Two-sided Dirac bounds for a quark with scalar confinement

In the continuum in three dimensions (ħ = c = 1, unit mass), the radial Dirac equations are G′ + κG/r = (1 + S + E − V)F and F′ − κF/r = (1 + S − E + V)G, with V = 0 and S = 2r^(3/2). Bound the lowest level above −1 for κ = −1, κ = −2 and κ = 1. Errors are relative to E.

Bounds are rounded outwards (lower ones down, upper ones up). Errors come from the printed numbers.

Eliminating F shows that Q = ∫[(G′ + κG/r)²/(1 + S + E − V) + (1 + S − E + V)G²] dr vanishes on an eigenfunction. Its denominator is positive for E > −1, as V ≤ S. Completing the square with any guess y(r) for −F/G gives Q ≥ ∫(1 + y²)(L − E)G² dr, where L = V + ((1 + S)(1 − y²) + y′ − 2κy/r)/(1 + y²). So E ≥ inf L. Since Q falls as E rises, any G with Q < 0 at a trial energy puts a level below it (Talman's minimax). Averages are taken in G². From a simple start, and with coefficients from convex optimization, each step adds the term that does best and can be rounded and proved in interval arithmetic, with near ties going to the shorter formula. A few of the others, picked by rank, are compared with it, using unrounded and uncertified optima. The tables give L at a few radii, the lower bound's error, and the time to round and prove it. Errors are measured from the middle of a validated node count's interval.

Take κ = −1.
1. With y = 0.4, L = V + (0.84(1 + S) + 0.8/r)/1.16 ≥ 2.54, tightest at r ≈ 0.63.
2. Adding r/(4 + r²) removes 96% of the error. That gain would be 95% as large with e^(−r) and 34% with r/(0.2 + r). With y = 0.02 + 2.21r/(4 + r²), y′ + 2y/r = 0.04/r + 2.21(12 + r²)/(4 + r²)² and L ≥ 2.917, tightest at r ≈ 0.33 and 0.85.
3. Adding r/(2 + r) removes 81% of the error. That gain would be 53% as large with e^(−0.5r) and 4.6% with r/(1 + r²). The constant drops out. With y = 0.9r/(4 + r²) + 0.8714r/(2 + r), y′ + 2y/r = 0.9(12 + r²)/(4 + r²)² + 1.7428(3 + r)/(2 + r)² and L ≥ 2.9286, tightest at r ≈ 0.34 and 0.86.
4. Adding r/√(0.01 + r²) removes 48% of the error. That gain would be 96% as large with r/(0.2 + r) and under 1% with a constant. With y = 0.701r/(4 + r²) + 1.0026r/(2 + r) − 0.0027r/√(0.01 + r²), y′ + 2y/r = 0.701(12 + r²)/(4 + r²)² + 2.0052(3 + r)/(2 + r)² − 0.027(3 + 200r²)/(1 + 100r²)^(3/2) and L ≥ 2.9299, tightest at r ≈ 0.85.
A node count gives 2.93130 < E < 2.93131.
step | L(0.2) | L(0.4) | L(0.68) | L(1) | error | time
1 | 4.30 | 2.81 | 2.55 | 2.86 | 13% | 10 ms
2 | 2.940 | 2.920 | 2.922 | 2.925 | 0.49% | 90 ms
3 | 2.9321 | 2.9289 | 2.9294 | 2.9300 | 0.092% | 0.2 s
4 | 2.9325 | 2.9301 | 2.9302 | 2.9307 | 0.048% | 0.4 s
G = r e^(−2.1r) has ⟨V + S⟩ = 25√105 √π/336 ≈ 1.3514 and ⟨2.1²/(4.18 + S − V)⟩ ≈ 0.8261, whose sum is below 2.18, so E ≤ 3.18 (8.5%). G = r e^(−1.38r²) has ⟨V + S⟩ ≈ 1.194083 and ⟨(2.76r)²/(3.9327 + S − V)⟩ ≈ 0.738540, whose sum is below 1.9327, so E ≤ 2.9327 (0.048%). The Schrödinger equation gives about 3.990, rest mass included, which these bounds exclude even without the node count.

Take κ = −2.
1. With y = 0.4, L = V + (0.84(1 + S) + 1.6/r)/1.16 ≥ 3.48, tightest at r ≈ 0.83.
2. Adding r/√(4 + r²) removes 96% of the error. That gain would be 93% as large with r/(4 + r²). With y = 0.06 + 0.8257r/√(4 + r²), y′ + 4y/r = 0.24/r + 3.3028(5 + r²)/(4 + r²)^(3/2) and L ≥ 3.762, tightest at r ≈ 0.77 and 1.7.
3. Adding r/(0.04 + r²) removes 92% of the error. That gain would be 99% as large with e^(−2r). With y = 0.111 + 0.768r/√(4 + r²) − 0.02864r/(0.04 + r²), y′ + 4y/r = 0.444/r + 3.072(5 + r²)/(4 + r²)^(3/2) − 3.58(1 + 15r²)/(1 + 25r²)² and L ≥ 3.77279, tightest at r ≈ 0.74 and 1.3.
A node count gives 3.773701 < E < 3.773702.
step | L(0.3) | L(0.61) | L(0.89) | L(1.2) | L(2) | error | time
1 | 5.56 | 3.68 | 3.49 | 3.78 | 5.51 | 7.8% | 10 ms
2 | 3.984 | 3.769 | 3.764 | 3.767 | 3.769 | 0.31% | 90 ms
3 | 3.77381 | 3.77350 | 3.77315 | 3.77301 | 3.7984 | 0.024% | 0.2 s
G = r² e^(−2.8r) has ⟨V + S⟩ = 2475√35 √π/14336 ≈ 1.8103 and ⟨2.8²/(5 + S − V)⟩ ≈ 1.1830, whose sum is below 3, so E ≤ 4 (6.0%). G = r² e^(−1.46r²) has ⟨V + S⟩ ≈ 1.717000 and ⟨(2.92r)²/(4.7753 + S − V)⟩ ≈ 1.058232, whose sum is below 2.7753, so E ≤ 3.7753 (0.042%).

Take κ = 1.
1. With y = −0.64/r + 0.6, y′ − 2y/r = 1.92/r² − 1.2/r and L ≥ 3.66, tightest at r ≈ 0 and 0.88.
2. Adding e^(−r) removes 99% of the error. That gain would be 95% as large with r/(4 + r²). With y = −0.595/r + 0.888 − 0.885e^(−r), y′ − 2y/r = 1.785/r² − 1.776/r + 0.885(2 + r)e^(−r)/r and L ≥ 3.978, tightest at r ≈ 1.1.
3. Adding e^(−0.5r) removes 82% of the error. That gain would be 95% as large with r/√(1 + r²). With y = −0.60234/r + 0.94 − 0.741e^(−r) − 0.16032e^(−0.5r), y′ − 2y/r = 1.80702/r² − 1.88/r + 0.741(2 + r)e^(−r)/r + 0.08016(4 + r)e^(−0.5r)/r and L ≥ 3.98052, tightest at r ≈ 0, 0.60 and 1.2.
A node count gives 3.981063 < E < 3.981064.
step | L(0.2) | L(0.49) | L(0.82) | L(1.2) | L(2) | error | time
1 | 4.54 | 4.27 | 3.68 | 3.93 | 5.58 | 8.1% | 90 ms
2 | 3.9950 | 3.9786 | 3.9801 | 3.9794 | 4.0763 | 0.077% | 0.2 s
3 | 3.98505 | 3.98074 | 3.98077 | 3.98057 | 4.0055 | 0.014% | 0.4 s
G = r² e^(−2.7r) has ⟨V + S⟩ = 1925√15 √π/6912 ≈ 1.9118 and ⟨(3/r − 2.7)²/(5.2 + S − V)⟩ ≈ 1.2861, whose sum is below 3.2, so E ≤ 4.2 (5.5%). G = r² e^(−1.4r²) has ⟨V + S⟩ ≈ 1.771899 and ⟨(3/r − 2.8r)²/(4.984 + S − V)⟩ ≈ 1.212072, whose sum is below 2.984, so E ≤ 3.984 (0.074%).

Without the node counts, the best bounds above put E(−2) − E(−1) between 0.8400 and 0.8454, and E(1) − E(−2) between 0.2052 and 0.2113, which fixes the sign of this spin–orbit splitting.